Barta's bound for the XXZ model on a polyhedron of 12 triangles and 6 quadrilaterals

For 14 spins 1/2, H = Σ (−SᵢˣSⱼˣ − SᵢʸSⱼʸ + 0.5 SᵢᶻSⱼᶻ) over 30 bonds: the path 1–2–…–14, 1–6, 1–12, 2–4, 2–11, 2–12, 3–6, 4–10, 4–11, 5–10, 6–9, 6–13, 7–14, 8–10, 8–11, 8–14, 11–14, 12–14. Bound the lowest energy E with total Sᶻ = 0, and the step from E to the lowest energy with Sᶻ = 1.

Bounds are rounded outwards (lower ones down, upper ones up) unless marked “about”, and the stars' minima are rounded down. Errors and the step's range come from the printed bounds.

Every exchange element is −1/2, though the graph has odd loops, so E ≥ min Hψ/ψ for any ψ > 0 on the 3432 configurations with 7 spins down. If a counts antiparallel bonds, ψ = 1 has Hψ/ψ = 3.75 − 0.75a. As a is at most 24 and averages 30×2×7×7/(14×13) = 210/13, −14.25 ≤ E ≤ −8.365.

Take ψ = tᵃ with t = 1.19. Exchanging an antiparallel bond's spins adds −½t^(the change in a) to the diagonal energy. The worst configuration at each a:
a | configurations | down spins of the worst | Hψ/ψ
24 | 2 | {1,3,5,7,9,11,13} | −2.25 − ½(12t⁻² + 6t⁻⁵ + 6t⁻⁷) ≥ −8.632
22 | 24 | {2,4,6,7,8,10,12} | −1.75 − ½(t² + 1 + 9t⁻² + 5t⁻³ + t⁻⁴ + 5t⁻⁵) ≥ −8.917
20 | 180 | {2,4,6,7,9,10,12} | −1.25 − ½(2t² + 3 + 4t⁻¹ + 6t⁻² + 4t⁻³ + t⁻⁴) ≥ −9.402
19 | 360 | {2,5,6,7,9,11,12} | −1 − ½(2t + 10 + 5t⁻¹ + 2t⁻²) ≥ −9.998
18 | 440 | {2,4,5,6,7,9,12} | −0.75 − ½(4t² + 3t + 3 + 3t⁻¹ + 4t⁻² + t⁻⁴) ≥ −9.790
17 | 672 | {1,2,4,6,7,9,11} | −0.5 − ½(t³ + 3t² + 2t + 6 + 4t⁻¹ + t⁻²) ≥ −9.691
16 | 462 | {2,3,5,6,7,9,12} | −0.25 − ½(2t³ + 6t² + 2t + 3 + 2t⁻² + t⁻⁴) ≥ −9.829
15 | 408 | {1,2,3,4,7,8,10} | −½(t⁴ + t³ + 4t² + 4t + 3 + 2t⁻¹) ≥ −9.398
14 | 492 | {1,2,4,7,8,10,11} | 0.25 − ½(4t³ + 8t² + 2) ≥ −9.785
13 | 120 | {1,2,3,4,8,9,10} | 0.5 − ½(2t⁴ + 2t³ + 4t² + 4t + t⁻¹) ≥ −8.823
12 | 188 | {1,2,3,6,7,8,9} | 0.75 − ½(2t⁵ + 4t⁴ + 2t³ + 4t²) ≥ −10.165
11 | 24 | {2,3,4,5,8,9,10} | 1 − ½(2t⁴ + 5t³ + 2t² + 2t⁻¹) ≥ −7.475
10 | 60 | {1…7} | 1.25 − ½(4t⁵ + 6t⁴) ≥ −9.539
So E ≥ −10.165. Raising t worsens the row a = 12, and lowering it a = 19. Numerically, those values of a hold 0.84% and 24% of the true state's weight.

For comparison, a star of d bonds with Sᶻ = m has its lowest level at −Δ/4 − ½√((d+1)²/4 + (Δ² − 1)m²) if |m| ≤ (d − 1)/2, where Δ = 0.5 is the zz coupling. Its polarized states, at Δd/4, lie higher. H is half the sum of the stars of 3, 5 and 6 bonds around every site, with the minima −0.125 − 4/4, −0.125 − 6/4 and −0.125 − ½√(3.5² − 0.75×0.5²), so E ≥ ½(−6×1.125 − 6×1.625 − 2×1.862) = −10.112.

The eigenvector certifies −9.10231 ≤ E ≤ −9.10230. Barta's and Rayleigh's bounds, each optimized, with parameters counted after symmetry and errors relative to that upper end:
  tᵃ (1 parameter): −10.007 (9.9%) and −9.049 (0.59%)
  a factor per bond (4 parameters): −9.677 (6.3%) and −9.074 (0.31%)
  + pairs at distance 2 (10 parameters): −9.325 (2.4%) and −9.0991 (0.035%)
  + all pairs (10 parameters): −9.325 (2.4%) and −9.0991 (0.035%)
Rayleigh's best t is about 1.191, and at its unrounded value Barta's bound is about −10.2.

With 6 spins down, such functions give [−9.106, −8.8716]. So by them alone the step lies between −9.106 + 9.0991 = −0.0069 and −8.8716 + 9.325 = 0.4534, which doesn't even show its sign. That sector's eigenvector certifies [−8.87552, −8.87551], and the two eigenvectors narrow the difference to [0.22678, 0.2268].